The best order of 7 unequal ions in a linear harmonic trap

7 classical particles move on the x axis: 3 of kind A (charge q = 1, trap energy 0.5x² − 0.1x), 1 of kind B (charge q = 2, trap energy x² − x), 2 of kind C (charge q = 3, trap energy 1.5x² − 1.5x) and 1 of kind D (charge q = 3, trap energy 1.5x² − 0.6x). A pair at distance r adds qq′/r. Find the order in the ground state, and enclose its energy E₀.

Bounds, including the cost of other orders, are rounded outwards (lower ones down, upper ones up), and the closest rival's energy down and its slack up. Percentages come from the printed bounds.

In a fixed order each pair energy is convex in x′ − x, so it lies above its tangent at trial positions, a constant force qq′/r². The particles then decouple. With G the net force on one from the others and the linear term, minimizing kx²/2 − Gx, where k = q, gives E ≥ E_trial − Σ (kx − G)²/(2k) for that whole order. Take AAADCCB at −3.01, −2.24, −1.58, −0.64, 0.61, 1.86, 3.13. For each later particle, a row gives the distance, the pair energy and the force on that particle.
A₁ | 0.77, 1.2987, 1.687 | 1.43, 0.6993, 0.489 | 2.37, 1.2658, 0.534 | 3.62, 0.8287, 0.229 | 4.87, 0.616, 0.126 | 6.14, 0.3257, 0.053
A₂ | 0.66, 1.5152, 2.296 | 1.6, 1.875, 1.172 | 2.85, 1.0526, 0.369 | 4.1, 0.7317, 0.178 | 5.37, 0.3724, 0.069
A₃ | 0.94, 3.1915, 3.395 | 2.19, 1.3699, 0.626 | 3.44, 0.8721, 0.254 | 4.71, 0.4246, 0.09
D₄ | 1.25, 7.2, 5.76 | 2.5, 3.6, 1.44 | 3.77, 1.5915, 0.422
C₅ | 1.25, 7.2, 5.76 | 2.52, 2.381, 0.945
C₆ | 1.27, 4.7244, 3.72
particle | G | kx | slack
A₁ | −3.018 | −3.01 | 3.2×10⁻⁵
A₂ | −2.297 | −2.24 | 0.0016
A₃ | −1.48 | −1.58 | 0.0050
D₄ | −1.921 | −1.92 | 1.7×10⁻⁷
C₅ | 1.779 | 1.83 | 0.00043
C₆ | 5.538 | 5.58 | 0.00029
B₇ | 6.299 | 6.26 | 0.00038
The rows' pair energies sum to 5.0342 + 5.5469 + 5.8581 + 12.3915 + 9.581 + 4.7244, and the trap adds 18.6779. The minimum for AAADCCB is therefore in [61.8062, 61.8141].

trial for AAADCCB | lower | upper | gap/E₀
equal spacing 1 from −3.3, matched to the equilibrium | 49 | 65 | 26%
equilibrium rounded to 0.1 | 60.5 | 61.9 | 2.3%
equilibrium rounded to 0.01 | 61.8062 | 61.8141 | 0.013%
equilibrium rounded to 0.001 | 61.813531 | 61.813571 | 6.5×10⁻⁵%

The closest rival, AADACCB, taken at −2.96, −2.17, −1.16, −0.27, 0.63, 1.87, 3.14, has the unbalanced forces −0.022, 0.017, 0.046, 0.042, −0.068, −0.029, 0.014, so it can't go below its energy less its slack, 62.071 − 0.003 = 62.068. Certifying all 420 orders at their equilibria, in interval arithmetic, took 0.5 s. The table has the lowest 14 and the highest two.
rank | order | spacings | E, at least
1 | AAADCCB | 0.77, 0.67, 0.94, 1.25, 1.25, 1.28 | 61.813566
2 | AADACCB | 0.79, 1.01, 0.89, 0.90, 1.24, 1.27 | 62.071
3 | AAADCBC | 0.77, 0.67, 0.93, 1.24, 1.09, 1.19 | 62.201
4 | AAADBCC | 0.77, 0.66, 0.93, 1.08, 1.07, 1.35 | 62.289
5 | AADACBC | 0.79, 1.01, 0.89, 0.89, 1.08, 1.18 | 62.464
6 | AADABCC | 0.79, 1.01, 0.87, 0.75, 1.06, 1.35 | 62.598
7 | AADCACB | 0.80, 1.02, 1.25, 0.85, 0.90, 1.26 | 62.600
8 | ADAACCB | 1.18, 0.89, 0.58, 0.87, 1.23, 1.27 | 62.630
9 | AAACDCB | 0.77, 0.67, 0.95, 1.19, 1.26, 1.28 | 62.90
10 | AADCCAB | 0.80, 1.03, 1.27, 1.21, 0.91, 0.90 | 62.91
11 | AADBACC | 0.79, 1.01, 1.08, 0.71, 0.87, 1.35 | 62.99
12 | AAABDCC | 0.76, 0.66, 0.79, 1.04, 1.24, 1.37 | 63.02
13 | ADAACBC | 1.18, 0.88, 0.58, 0.86, 1.07, 1.18 | 63.02
14 | AADCABC | 0.80, 1.02, 1.25, 0.84, 0.76, 1.17 | 63.03
419 | CBCAAAD | 1.14, 1.02, 0.77, 0.52, 0.55, 0.90 | 71.09
420 | CCBAAAD | 1.30, 0.99, 0.65, 0.51, 0.54, 0.90 | 71.33
The first equilibrium's energy is at most 61.813567. So 61.813566 ≤ E₀ ≤ 61.813567, and the ground state is AAADCCB. Any other order costs at least 0.25 more, about 0.40% of E₀.